Slowest relaxation of a stirred mixture of 4 species

N particles react by
2A ⇌ B + D, k = 1 forward, 1 back
2A ⇌ C + D, k = 3 forward, 1 back
A + B ⇌ A + C, k = 3 forward, 1 back
A + C ⇌ B + C, k = 1 forward, 1 back
A + D ⇌ 2C, k = 9 forward, 1 back
B + C ⇌ 2C, k = 3 forward, 1 back
B + D ⇌ 2D, k = 1 forward, 1 back
at rates k·nn′/N, or k·n(n − 1)/N for like reactants. Bound the master equation's least nonzero decay rate Δ, over all compositions, as N → ∞.

All bounds are rounded outwards (lower ones down, upper ones up). The percentage width comes from the printed bounds.

Write dp/dt = −Hp/N. Detailed balance holds at A:B:C:D = 1:1:3:1, so H is similar to a sum of positive terms hᵢⱼ, one for each pair of particles. Two particles: H = [[8,−1,−1,0], [−2,2,0,−2], [−6,0,1,0], [0,−1,0,2]] on AA,BD,CD,DD; H = [[3,−1,0,0,0], [−3,2,0,−1,0], [0,0,9,0,−2], [0,−1,0,4,−2], [0,0,−9,−3,4]] on AB,AC,AD,BC,CC; and H = 0 on any other pair. So a pair term has norm at most 11.634.

Upper bounds. The fractions obey a′ = −8a² − ac − 9ad + bc + 2bd + c² + 2cd, b′ = a² − 3ab + 2ac − 4bc − 2bd + c² + d², c′ = 3a² + 3ab − ac + 18ad + 3bc − 3c² − cd, d′ = 4a² − 9ad + c² − cd − d². Near an equilibrium, linear observables are eigenfunctions up to an error of order 1/√N, so each nonzero eigenvalue x of the linearized dynamics is at least Δ. Among the species present, its matrix is minus the Jacobian. For absent species it is instead minus the rate matrix of one such particle in that background, which counts as lost when a reaction leaves two of them. For example, by composition A:B:C:D,
0:1:0:0 has [[3,0,0,0], [0,0,0,0], [0,0,4,0], [0,0,0,2]], x(x − 2)(x − 3)(x − 4) = 0, so Δ ≤ 2.
1:1:3:1 has [[28,−5,−8,1], [−5,17,−4,0], [−24,−12,17,−15], [1,0,−5,14]]/6, x(36x³ − 456x² + 1768x − 2099) = 0, so Δ ≤ 2.329.

Lower bounds. H² sums products of pair terms that coincide (≥ 0), share one particle (T) or are disjoint (R ≥ 0). If T + tR ≥ κH for n particles and some fixed t, averaging over the n-subsets of N particles gives T + tR(n − 3)/(N − 3) ≥ κH(N − 2)/(n − 2). For large N the left side is at most H², so Δ ≥ κ/(n − 2).

Lower bounds on Δ as n grows. Knabe's version uses only the n-particle gap ε and the pair term's norm, and the other columns are κ/(n − 2):
n | largest matrix | gap ε of H ≥ | Knabe (ε − 11.634)/(n − 2) | t = 0 | t = 1 | t = 100 | seconds
3 | 19 | 1.016 | none | fails (≈ −4.4) | fails (≈ −4.4) | fails (≈ −4.4) | 0.02
4 | 34 | 2.777 | none | fails (≈ −1.8) | fails (≈ −1.5) | 0.0790 | 0.03
5 | 55 | 4.697 | none | fails (≈ −0.88) | fails (≈ −0.27) | 1.961 | 0.04
7 | 119 | 9.388 | none | fails (≈ −0.050) | 0.821 | 1.989 | 0.07
10 | 285 | 16.14 | 0.563 | 0.401 | 1.43 | 1.9941 | 0.4

So 1.9941 ≤ Δ ≤ 2, a width of 0.30% of the upper bound. A worst state (uncertified) at n = 10, t = 100 has mean composition ≈0:90:≈0:10%, against 0:100:0:0% for the best equilibrium above.